Moment hierarchy for the transverse-field Ising ferromagnet on a six-coordinated tetragonal net, J = (−1, −1), h = 4

Spins 1/2 with Pauli matrices X, Y, Z sit on an infinite six-coordinated tetragonal net. Its 3D cell has two sites (A1, A2), and A1(0,0,1) is A1 shifted by (0,0,1) cells. Each cell's six bonds form two symmetry classes:
class 1, J₁ = −1: A1–A1(0,0,1), A2–A2(0,0,1) (making chains)
class 2, J₂ = −1: A1–A2, A1–A2(−1,1,0), A1–A2(−1,0,−1), A1–A2(0,1,−1) (making separate nets)
H = Σ J ZᵢZⱼ − h Σ Xᵢ counts each bond once, with h = 4. Bound the ground-state energy per site, e.

Bounds and proved ranges are rounded outwards (lower ends down, upper ends up). Gaps and percentages come from the printed numbers.

Let z₁, z₂ be the means of ⟨ZZ⟩ over each class and x that of ⟨X⟩ over the sites. Then e = −z₁ − 2z₂ − 4x. A site's X term anticommutes with its half of its bonds, of norm 3. Their squares add, so e ≥ −√(4² + 3²) ≥ −5.0000.

Any state bounds e from above. These repeat a unit along the given cell vectors, perhaps with commuting or disjoint gates on top, so that interval arithmetic can evaluate them on the infinite lattice.
optimized unit | repeated by | e ≤
two unentangled spins | (1,0,0) (0,1,0) (0,0,1) | −4.3333
two spins with 6 commuting gates exp(−iθSᶻSᶻ), one a bond, in local axes | (1,0,0) (0,1,0) (0,0,1) | −4.3634
one 16-site cluster | (1,1,−1) (1,0,3) (1,−1,−1) | −4.3493
one 16-site cluster joined by four 4-site gates | (1,1,0) (1,−1,2) (1,−1,−2) | −4.3582

The matrix ⟨P†Q⟩ over any list of operators is positive semidefinite in every state. A ground state averaged over symmetries keeps its energy, so entries can be equated under translations and 16 point operations, and many vanish or coincide by spin symmetries and time reversal. Optimizing over the remaining entries, or moments, is a semidefinite program, whose dual certificate is verified in interval arithmetic. The list is centred on A1, with 1 included, and reach is the sum of an operator's sites' distances from the centre, in bonds. For example, with A1, A1(0,0,1), A2, A1(0,0,−1) as sites 0 to 3, the matrix's real part includes
P \ Q | Z₀ | Z₁ | Z₂ | Z₃ | iY₀
Z₀ | 1 | z₁ | z₂ | z₁ | x
Z₁ | z₁ | 1 | ⟨Z₁Z₂⟩ | ⟨Z₁Z₃⟩ | 0
Z₂ | z₂ | ⟨Z₁Z₂⟩ | 1 | ⟨Z₂Z₃⟩ | 0
Z₃ | z₁ | ⟨Z₁Z₃⟩ | ⟨Z₂Z₃⟩ | 1 | 0
iY₀ | x | 0 | 0 | 0 | 1

rung | operators added (how many) | moments | e ≥ | relative gap to −4.3634 | uncertified z₁, z₂, x | seconds
1 | X, Y, Z to reach 1 (21); H's own bond strings to reach 1 (6) | 29 | −4.5248 | 3.7% | 0.52, 0.52, 0.74 | <0.1
2 | X, Y, Z to reach 3 (237); H's own bond strings to reach 5 (138) | 660 | −4.4077 | 1.0% | 0.53, 0.53, 0.70 | 1
3 | other Pauli strings on bonds to reach 1 (48) | 1166 | −4.3827 | 0.44% | 0.52, 0.52, 0.71 | 2
4 | X, Y, Z to reach 4 (507); other Pauli strings on bonds to reach 3 (288) | 3338 | −4.3729 | 0.22% | 0.52, 0.52, 0.71 | 28

Starting from rung 3's −4.3827, each group of operators is either dropped or extended by one shell, and the extensions' gains were used to choose rung 4:
operators | e ≥ if dropped | next reach (how many) | moments | e ≥ if extended
X, Y, Z | −4.4785 | 4 (507) | 1825 | −4.3793
H's own bond strings | −4.3828 | 7 (336) | 1859 | −4.3824
other Pauli strings on bonds | −4.4077 | 3 (288) | 2541 | −4.3754
Dropping X, Y, Z costs most, 0.0958 or 496% of that rung's gap. Of the extensions that were run, that of other Pauli strings on bonds gains most, 0.0073 or 38% of that rung's gap.

Rung 4 raises the −5.0000 found by hand to −4.3729, with a separate certificate that isn't printed. So −4.3729 ≤ e ≤ −4.3634, which is 0.0301 to 0.0396 below the unentangled state's −4.3333. Quantum Monte Carlo on 864 sites at temperature 1/10 gives an uncertified −4.3654 ± 0.0010. Minimizing and maximizing a mean under rung 3 and e ≤ −4.3634 bounds it too.
symmetry-averaged mean | rung 4, uncertified | best trial state | proved range
z₁ | 0.518 | 0.525 | 0.393 to 0.629
z₂ | 0.517 | 0.525 | 0.394 to 0.625
x | 0.705 | 0.697 | 0.622 to 0.794
ZZ on A1–A2(−1,0,0) (2 steps) | 0.493 | not run | 0.353 to 0.613
ZZ on A1–A2(0,0,1) (2 steps) | 0.493 | not run | 0.351 to 0.612
ZZ on A1–A1(1,0,0) (3 steps) | 0.488 | not run | 0.339 to 0.609
ZZ on A1–A2(−1,0,1) (3 steps) | 0.488 | not run | not run
ZZ on A1–A2(1,0,0) (4 steps) | 0.485 | not run | not run

At other values of h, rung 3 and a state with commuting gates, its repeating unit and angles chosen afresh for each row, give these bounds, beside the rung's uncertified means:
h | e ≥ | e ≤ | relative gap | z₁ | z₂ | x | ZZ on A1–A2(−1,0,0)
1 | −3.0838 | −3.0834 | 0.013% | 0.97 | 0.97 | 0.17 | 0.97
2 | −3.3382 | −3.3351 | 0.093% | 0.89 | 0.89 | 0.34 | 0.88
3 | −3.7688 | −3.7594 | 0.25% | 0.74 | 0.73 | 0.52 | 0.73
5 | −5.1852 | −5.1587 | 0.51% | 0.24 | 0.23 | 0.90 | 0.18
6 | −6.1337 | −6.1217 | 0.20% | 0.10 | 0.10 | 0.97 | 0.04
8 | −8.0965 | −8.0923 | 0.052% | 0.07 | 0.07 | 0.99 | 0.01